Random pinning in a harmonic kagome lattice: the zero-point energy

Atoms of mass 1 on the infinite kagome lattice (corner-sharing triangles) have one displacement x each. A site has 4 neighbours. A bond costs ½K(x_i − x_j)², with K = 1, and each site has a tether ½x². Independently, with probability 1/2, each tether has its stiffness multiplied by 16.
Bound the quantum ground-state energy per atom, e, with ħ = 1.

Bounds and ranges, including those in percent, are rounded outwards (lower ends down, upper ends up). Gaps and other percentages come from the printed bounds.

Let ξ = 1 or 16 be the factor on a tether's stiffness, so that ξ_k = ⟨ξᵏ⟩ = 17/2, 257/2, 4097/2, 65537/2. With D the force-constant matrix in mass-weighted coordinates, e = ½ tr √D per atom. This is 1.090035 to 1.090036 if every ξ = 1, and 2.233186 to 2.233187 if every ξ = 16. It is jointly concave in the ξ's and, as a trace norm, jointly convex in their square roots. By Jensen's inequality, the uniform crystal with ξ = 17/2 gives e ≤ 1.762, and that with ξ = 25/4 = ⟨√ξ⟩² gives e ≥ 1.592. Raising one ξ lowers D^(−1/2), and with it the slope of e in any other, so e is also concave in the probability. Two pure domains thus give e ≥ 1/2 × 1.090035 + 1/2 × 2.233186 ≥ 1.661.

At most μ₀ = 1 mode per atom can have ω > 0. The moments μ_k = tr Dᵏ per atom are sums over closed walks on the atoms. Staying has the weight (4 + ξ)/m, and stepping along a bond −K/m. Using one tether j times brings a factor ξ_j:
μ₁ = 4 + ξ₁ = 25/2
μ₂ = 20 + 8ξ₁ + ξ₂ = 433/2
μ₃ = 108 + 60ξ₁ + 12ξ₂ + ξ₃ = 8417/2
μ₄ = 604 + 432ξ₁ + 112ξ₂ + 8ξ₁² + 16ξ₃ + ξ₄ = 169581/2

Now 2e sums ω over the modes, and μ_k sums ω²ᵏ. By Hölder's inequality, e ≤ ½√(μ₀μ₁) ≤ 1.7678 and e ≥ ½√(μ₁³/μ₂) ≥ 1.5017. Polynomials that are nonnegative for ω ≥ 0 and have no odd power beyond ω, summed over the modes, do better:
(ω − 2)²(ω − 5)²(ω² + 14ω + 59) = ω⁶ − 68ω⁴ + 2211ω² − 6860ω + 5900 ≥ 0, so 13720e ≤ 5900μ₀ + 2211μ₁ − 68μ₂ + μ₃, or e ≤ 1.6782.
ω(ω − 3)²(ω − 5)²(79ω³ + 1264ω² + 7201ω + 15360) = 79ω⁸ − 5597ω⁶ + 145549ω⁴ − 2066175ω² + 3456000ω ≥ 0, so 6912000e ≥ 2066175μ₁ − 145549μ₂ + 5597μ₃ − 79μ₄, or e ≥ 1.6163.

Such polynomials with n double roots need the moments up to μ_2n, and the best roots are Gauss nodes. The moments are exact, from an expansion in the fluctuations of ξ with the listed number of terms.
n | μ_2n/μ_(2n−1) | terms | e ≥ | e ≤ | gap/upper bound | seconds from n − 1 to n
2 | 20.1 | 22 | 1.6493 | 1.6692 | 1.2% | 0.002
3 | 20.5 | 72 | 1.6604 | 1.6667 | 0.38% | 0.003
4 | 20.7 | 218 | 1.66502 | 1.66587 | 0.051% | 0.004
5 | 20.8 | 640 | 1.66550 | 1.66582 | 0.019% | 0.006
6 | 20.9 | 1848 | 1.665741 | 1.665791 | 0.0030% | 0.01
8 | 21.1 | 14722 | 1.665784 | 1.665788 | 0.00024% | 0.1
In all, 1.665784 ≤ e ≤ 1.665788.

The random mixture lies 0.251% to 0.252% above two pure domains. At other probabilities, with n = 12:
probability | μ₁ | μ₂ | e ≥ | e ≤ | excess over domains
0.1 | 6.5 | 66.5 | 1.206000 | 1.206001 | 0.136% to 0.138%
0.25 | 8.75 | 122.75 | 1.379136 | 1.379137 | 0.240% to 0.241%
0.75 | 16.25 | 310.25 | 1.950374 | 1.950375 | 0.152% to 0.153%
0.9 | 18.5 | 366.5 | 2.120259 | 2.120260 | 0.065% to 0.066%